Grand potential of free fermions on a two-dimensional net with coordination 3, 4, 5 and 6 at T = 1/2

The infinite net has sites A to E in each cell (r₁,r₂). The bonds are A–A(0,1), A–C, A–C(0,−1), A–D, A–D(0,−1), B–D, B–D(0,−1), B–E, B–E(0,−1), C–C(0,1), C–E(−1,0), D–D(0,1) and their translates, where a bare letter means cell 0. Spinless fermions hop with the one-particle matrix h, whose elements are −1 on every bond, at zero chemical potential. With Boltzmann's constant 1, bound W = −T ln 2 − Ω, where Ω is the grand potential per site.

Bounds are rounded outwards (lower ones down, upper ones up), and the gaps between them come from the printed numbers.

Over h's eigenvalues ε, Ω = ⟨ε⟩/2 − T⟨ln 2cosh(ε/2T)⟩. So W is the mean of g(x) = (1/2) ln cosh(√x) over the spectrum of x = h². As a sum of T ln(1 + x/ν²) over Matsubara frequencies ν, g has derivatives of alternating sign. The absolute entries of h map the site weights (7, 3, 5, 6, 2) to (36, 16, 26, 32, 11), at most 11/2 times as much, so x ≤ 121/4.

Summing the squares in a row of hᵏ gives the diagonal of h²ᵏ.
At A, h²: 6×1² = 6; h⁴: 6² + 11×2² + 6×1² = 86; h⁶: 4×15² + 2×13² + 12² + 4×6² + 2×5² + 3×4² + 6×3² + 7×2² + 6×1² = 1712.
At B, h²: 4×1² = 4; h⁴: 4² + 3×2² + 8×1² = 36; h⁶: 2×11² + 2×7² + 5×4² + 2×3² + 8×2² + 12×1² = 482.
At C, h²: 5×1² = 5; h⁴: 5² + 5×2² + 10×1² = 55; h⁶: 2×13² + 2×11² + 7² + 4×6² + 2×5² + 8×3² + 3×2² + 12×1² = 919.
At D, h²: 6×1² = 6; h⁴: 6² + 8×2² + 10×1² = 78.
At E, h²: 3×1² = 3; h⁴: 3² + 2² + 8×1² = 21; h⁶: 3×7² + 2×3² + 12×2² + 10×1² = 223.

For k = 0, 1, …, the moments mₖ = ⟨xᵏ⟩ begin 1, 24/5, 276/5, 4794/5, 101924/5, 2365774/5, 57130182/5, 1408449024/5. The means of (121/4 − x)xᵏ begin 509/20, 90, 711, 86189/10, 717427/5, 28868963/10.

A Gauss, Radau or Lobatto rule replaces the spectrum by a few weighted nodes with the same moments up to order K, fixing none, one or both ends of x's range as nodes. The others are the roots of a polynomial that is orthogonal under the weight which vanishes at those ends. The rule integrates a Hermite interpolant of g, whose remainder has one sign, so rules with a node at 0 give lower bounds and the others upper bounds.
K = 1: Lobatto gives (509/605) g(0) + (96/605) g(121/4), so W ≥ 0.381.
   Gauss gives g(24/5), so W ≤ 0.756.
K = 2: Radau gives (67/115) g(0) + (48/115) g(23/2), so W ≥ 0.563.
   Radau gives 0.9527 g(1800/509) + 0.04730 g(121/4) ≈ 0.577 + 0.114, so W ≤ 0.691.
K = 3: Lobatto gives 0.4647 g(0) + 0.5097 g(79/10) + 0.02556 g(121/4) ≈ 0 + 0.541 + 0.061, so W ≥ 0.602.
   Gauss, from the roots of 134x² − 2891x + 6480, gives 0.86301 g(2.5406) + 0.1370 g(19.03) ≈ 0.4061 + 0.2514, so W ≤ 0.658.
K = 4: Radau, from the roots of 3240x² − 93586x + 429049, gives 0.36985 g(0) + 0.56149 g(5.715) + 0.068662 g(23.17) ≈ 0 + 0.479 + 0.141, so W ≥ 0.620.
   Radau, from the roots of 105210x² − 1635379x + 2844000, gives 0.78058 g(1.995) + 0.20327 g(13.55) + 0.016149 g(121/4) ≈ 0.303 + 0.304 + 0.039, so W ≤ 0.646.
K = 5: Lobatto, from the roots of x² − 25.1153x + 102.645, gives 0.3423 g(0) + 0.5677 g(5.138) + 0.08162 g(19.98) + 0.008347 g(121/4) ≈ 0 + 0.4497 + 0.1541 + 0.0201, so W ≥ 0.623.
   Gauss, from the roots of 2380263x³ − 80124828x² + 560546239x − 549927606, gives 0.6014 g(1.170) + 0.3453 g(8.094) + 0.05334 g(24.40) ≈ 0.150 + 0.372 + 0.113, so W ≤ 0.635.

Gaps are relative to the last row's midpoint, W ≈ 0.630, and some odd K are skipped.
K | W ≥ | W ≤ | gap/W
6 | 0.6275 | 0.6329 | 0.86%
7 | 0.6286 | 0.6314 | 0.44%
8 | 0.6296 | 0.6310 | 0.22%
10 | 0.63004 | 0.63038 | 0.054%
12 | 0.630149 | 0.630236 | 0.014%
14 | 0.630179 | 0.630203 | 0.0038%
16 | 0.6301869 | 0.6301934 | 0.0010%
18 | 0.6301887 | 0.6301905 | 0.00029%
20 | 0.63018938 | 0.63018987 | 7.8×10⁻⁵%
These rules and 20 exact moments took 0.3 s. The high-temperature series begins 6/5 − 23/10 + 799/75 − 433177/6300 ≈ −59.20, with growing terms. At K = 8, knowing only x ≤ 121/2 gives W ≤ 0.6312, and having no ceiling W ≤ 0.6314, which multiply the gap by 1.1 and 1.3.

Now reverse the hopping's sign on the B–D(0,−1) bonds.
At A, h²: 6×1² = 6; h⁴: 6² + 10×2² + 6×1² = 82; h⁶: 2×15² + 4×13² + 12² + 2×6² + 2×5² + 2×4² + 4×3² + 7×2² + 8×1² = 1496.
At B, h²: 4×1² = 4; h⁴: 4² + 8×1² = 24; h⁶: 2×7² + 2×5² + 6×2² + 14×1² = 186.
At C, h²: 5×1² = 5; h⁴: 5² + 5×2² + 10×1² = 55; h⁶: 2×13² + 2×11² + 7² + 4×6² + 2×5² + 6×3² + 2×2² + 14×1² = 899.
At D, h²: 6×1² = 6; h⁴: 6² + 5×2² + 10×1² = 66; h⁶: 4×13² + 2×7² + 3×6² + 2×4² + 4×3² + 2×2² + 12×1² = 970.
At E, h²: 3×1² = 3; h⁴: 3² + 8×1² = 17; h⁶: 7² + 2×5² + 7×2² + 12×1² = 139.
The moments become 1, 24/5, 244/5, 738, 68644/5, 1407654/5, …, first differing at m₂. With the same K for both models, it takes K = 5 to prove that this lowers Ω, by W ≥ 0.645 against the old bound, W ≤ 0.635.